Weighted clusters for the spin-1/2 Heisenberg model in a field on the stacked ruby lattice, J = (1, 1, 1), h = 1.5

Spins 1/2 sit on the infinite stacked ruby lattice (identical layers directly above each other). Its 3D cell has six sites (A1 to A6), and A4(0,1,0) is A4 shifted by (0,1,0) cells. Each cell's 18 bonds form three symmetry classes:
class 1, J₁ = 1: A1–A3, A1–A6, A2–A4, A2–A5, A3–A6, A4–A5 (in a layer, making triangles)
class 2, J₂ = 1: A1–A2, A1–A4(0,1,0), A2–A3(−1,0,0), A3–A5(0,1,0), A4–A6(−1,0,0), A5–A6 (in a layer, making hexagons)
class 3, J₃ = 1: A1–A1(0,0,1), A2–A2(0,0,1), A3–A3(0,0,1), A4–A4(0,0,1), A5–A5(0,0,1), A6–A6(0,0,1) (between layers, making chains)
H = Σ J Sᵢ·Sⱼ − h Σ Sᶻᵢ counts each bond once, with h = 1.5 and ħ = 1. Bound the ground-state energy per site, e.

Bounds are rounded outwards (lower ones down, upper ones up). Unless stated otherwise, gaps and percentages come from the printed numbers.

Let c₁, c₂, c₃ be the means of ⟨S·S⟩ over each class and m that of ⟨Sᶻ⟩ over the sites. Then e = c₁ + c₂ + c₃ − 1.5 m. Let each bond take the field 0.25 |J| from each end. One bond splits by its total Sᶻ, with levels −0.75, 0.25, 0, 0.5. Term by term, e ≥ −3 × 0.75 = −2.2500.

Any state bounds e from above. These repeat a unit along the given cell vectors, perhaps with commuting or disjoint gates on top, so that interval arithmetic can evaluate them on the infinite lattice.
optimized unit | repeated by | e ≤
24 unentangled spins | (1,0,1) (1,−2,0) (0,0,2) | −0.7142
24 spins with 72 commuting gates exp(−iθSᶻSᶻ), one a bond, in local axes | (1,0,1) (1,−2,0) (0,0,2) | −0.8306
one 16-site and one 8-site cluster | (1,0,1) (1,−2,0) (0,0,2) | −0.7872
one 16-site and one 8-site cluster joined by six 4-site gates | (1,0,1) (1,−2,0) (0,0,2) | −0.8261

For Anderson's cluster bound, spread one cell's total couplings, 6 for c₁, 6 for c₂, 6 for c₃ and −9 for m, over the matching terms in a cluster, to make an operator W. Averaged over its symmetry copies, ⟨W⟩ = 6e in the ground state, so e ≥ λ/6 for its lowest eigenvalue λ. The weights can be tuned, and other terms added with weights that cancel over equivalent places, since neither changes that average. These are five of 37 clusters tried with tuned weights, each the best trade-off of bound and simplicity in its size range, except IV, picked as a weaker contrast:
I, A1 with its six neighbours: A1, A3, A6, A1(0,0,1), A1(0,0,−1), A2, A4(0,1,0)
II, A1 with its six neighbours and two further sites: A1, A3, A6, A1(0,0,1), A1(0,0,−1), A2, A4(0,1,0), A3(−1,0,0), A6(−1,1,0)
III, A1 with its six neighbours and five further sites: A1, A2, A4(0,1,0), A3(−1,0,0), A6(−1,1,0), A5(−1,1,0), A3, A6, A1(0,0,1), A1(0,0,−1), A1(0,0,2), A1(0,0,−2)
IV, a square with eight of its 16 neighbours: A1, A2, A2(0,0,1), A1(0,0,1), A5, A6, A5(0,0,1), A6(0,0,1), A3, A4, A3(0,0,1), A4(0,0,1)
V, A1 with its six neighbours and seven further sites: A1, A2, A4(0,1,0), A3(−1,0,0), A6(−1,1,0), A5(−1,1,0), A3, A6, A1(0,0,1), A1(0,0,−1), A5, A5(0,1,0), A4, A2(0,1,0)

The table has certified lower bounds on e, with the number of free weights in brackets. The gap is from a row's best bound to the best trial state's energy, relative to that energy's magnitude, 0.8306.
cluster | sites | bonds by class | equal weights | tuned weights | added pair terms | added three-site terms | gap | seconds
I | 7 | 3+2+2 | −1.3492 | −0.9805 (4) | −0.9739 (6) | −0.9733 (7) | 17% | 0.9
II | 9 | 3+4+2 | −1.2430 | −0.9780 (6) | −0.9692 (14) | −0.9675 (28) | 16% | 3
III | 12 | 3+6+4 | −1.1947 | −0.9730 (10) | −0.9557 (28) | −0.9502 (72) | 14% | 19
IV | 12 | 12+4+6 | −1.1610 | −1.0790 (3) | −1.0784 (9) | −1.0729 (22) | 29% | 6
V | 14 | 9+8+2 | −1.2355 | −0.9727 (14) | −0.9495 (60) | not run | 14% | 45
On V, tuned weights close 65% of the gap from −1.2355 and added pair terms 5.7%. The 9 sites of II beat the 12 of IV by 0.1054.

Number the sites of III from 1 to 12. Each row's terms share its weight evenly.
for | terms | equal weight | mean in a ground state of that W | tuned weight
c₁ | 1–7, 1–8 | 4 | 0.000 | 4.87
c₁ | 7–8 | 2 | −0.750 | 1.13
c₂ | 1–2, 1–3 | 2 | −0.202 | 5.58
c₂ | 2–4, 3–5 | 2 | −0.499 | 0.38
c₂ | 4–6, 5–6 | 2 | −0.366 | 0.04
c₃ | 1–9, 1–10 | 3 | −0.356 | 5.65
c₃ | 9–11, 10–12 | 3 | −0.573 | 0.35
m | 1 | −0.75 | 0.139 | −4.7
m | 2, 3 | −1.5 | 0.172 | −1.54
m | 4, 5 | −1.5 | 0.021 | −0.13
m | 6 | −0.75 | 0.218 | −0.01
m | 7, 8 | −1.5 | 0.000 | −0.95
m | 9, 10 | −1.5 | −0.067 | −1.57
m | 11, 12 | −1.5 | 0.195 | −0.1
Equal weights let c₁ be −0.750 on 7–8 but 0.000 on the equivalent 1–7. Tuning gives these two terms the weights 1.1 and 2.4, and both means become −0.173 in a mixture of the tuned W's lowest states. For total Sᶻ = −1, 0, 1, 2, 3, W's lowest levels are −5.7455, −5.8220, −5.8403, −5.8392, −5.8062, and no other sector goes below the least of them. With these rounded weights, interval Cholesky factorization proves W ≥ −5.8404, so e ≥ −0.9734. The table's −0.9730 comes from a separate certificate, with the weights tuned to seven decimals.

That optimum still tells apart operators that the lattice makes equivalent. Added terms equalize the sets (a), (b) and (c) in turn, each the best of up to four tried, using five of the 18 further free weights.
set | added terms | mean just before its turn | weight
(a) | SˣSˣ + SʸSʸ on 1–4, 1–5 | 0.169 | −0.78
(a) | SˣSˣ + SʸSʸ on 2–3 | 0.223 | 0.4
(a) | SˣSˣ + SʸSʸ on 2–6, 3–6 | 0.190 | 0.34
(a) | SˣSˣ + SʸSʸ on 4–5 | 0.221 | 0.04
(b) | Sᶻ₁Sᶻ₇, Sᶻ₁Sᶻ₈ | −0.031 | 0.54
(b) | Sᶻ₇Sᶻ₈ | −0.089 | −0.54
(c) | SˣSˣ + SʸSʸ on 1–6 | −0.122 | 0.51
(c) | SˣSˣ + SʸSʸ on 2–5, 3–4 | −0.187 | −0.51
The 14 earlier weights are now 4.72, 1.28, 5.77, 0.18, 0.05, 5.7, 0.3, −4.96, −1.56, −0.09, −0.02, −0.63, −1.64, −0.1. With this rounding, W ≥ −5.7723, so e ≥ −0.9621, a gain of 0.0113. With unrounded weights, the three steps bring 36%, 35% and 29% of the gain. The table's −0.9557 comes from a separate certificate, with all 28 free weights tuned to seven decimals.

The best lower bound is the table's entry for V with added pair terms, whose certificate isn't printed. So −0.9495 ≤ e ≤ −0.8306, which is 0.1164 to 0.2353 below the unentangled state's −0.7142.
uncertified mean | optimum of cluster V | best trial state | difference × coefficient in e
c₁ | −0.1620 | −0.1222 | 0.0398
c₂ | −0.3080 | −0.2652 | 0.0428
c₃ | −0.3248 | −0.2755 | 0.0493
m | 0.1031 | 0.1118 | −0.0131
The last column adds up to 0.1188, which differs from cluster V's gap of 0.1189 owing to rounding.

Retuning cluster III, without added terms, at other values of h gives these bounds, beside its uncertified means:
h | e ≥ | c₁ | c₂ | c₃ | m
0 | −0.8912 | −0.18 | −0.35 | −0.36 | 0.00
0.5 | −0.9002 | −0.18 | −0.35 | −0.35 | 0.04
1 | −0.9278 | −0.18 | −0.34 | −0.34 | 0.07
2 | −1.0363 | −0.16 | −0.29 | −0.30 | 0.14
2.5 | −1.1167 | −0.14 | −0.26 | −0.27 | 0.18
3.5 | −1.3320 | −0.09 | −0.18 | −0.18 | 0.25
Used as a trial state at another h, the original ground state has energy e + (−m)(h − 1.5), which can't be below that row's bound. Since e ≤ −0.8306, h = 3.5 gives m ≤ (−1.3320 + 0.8306)/(−2) ≤ 0.251 and h = 0 gives m ≥ (−0.8912 + 0.8306)/1.5 ≥ −0.041.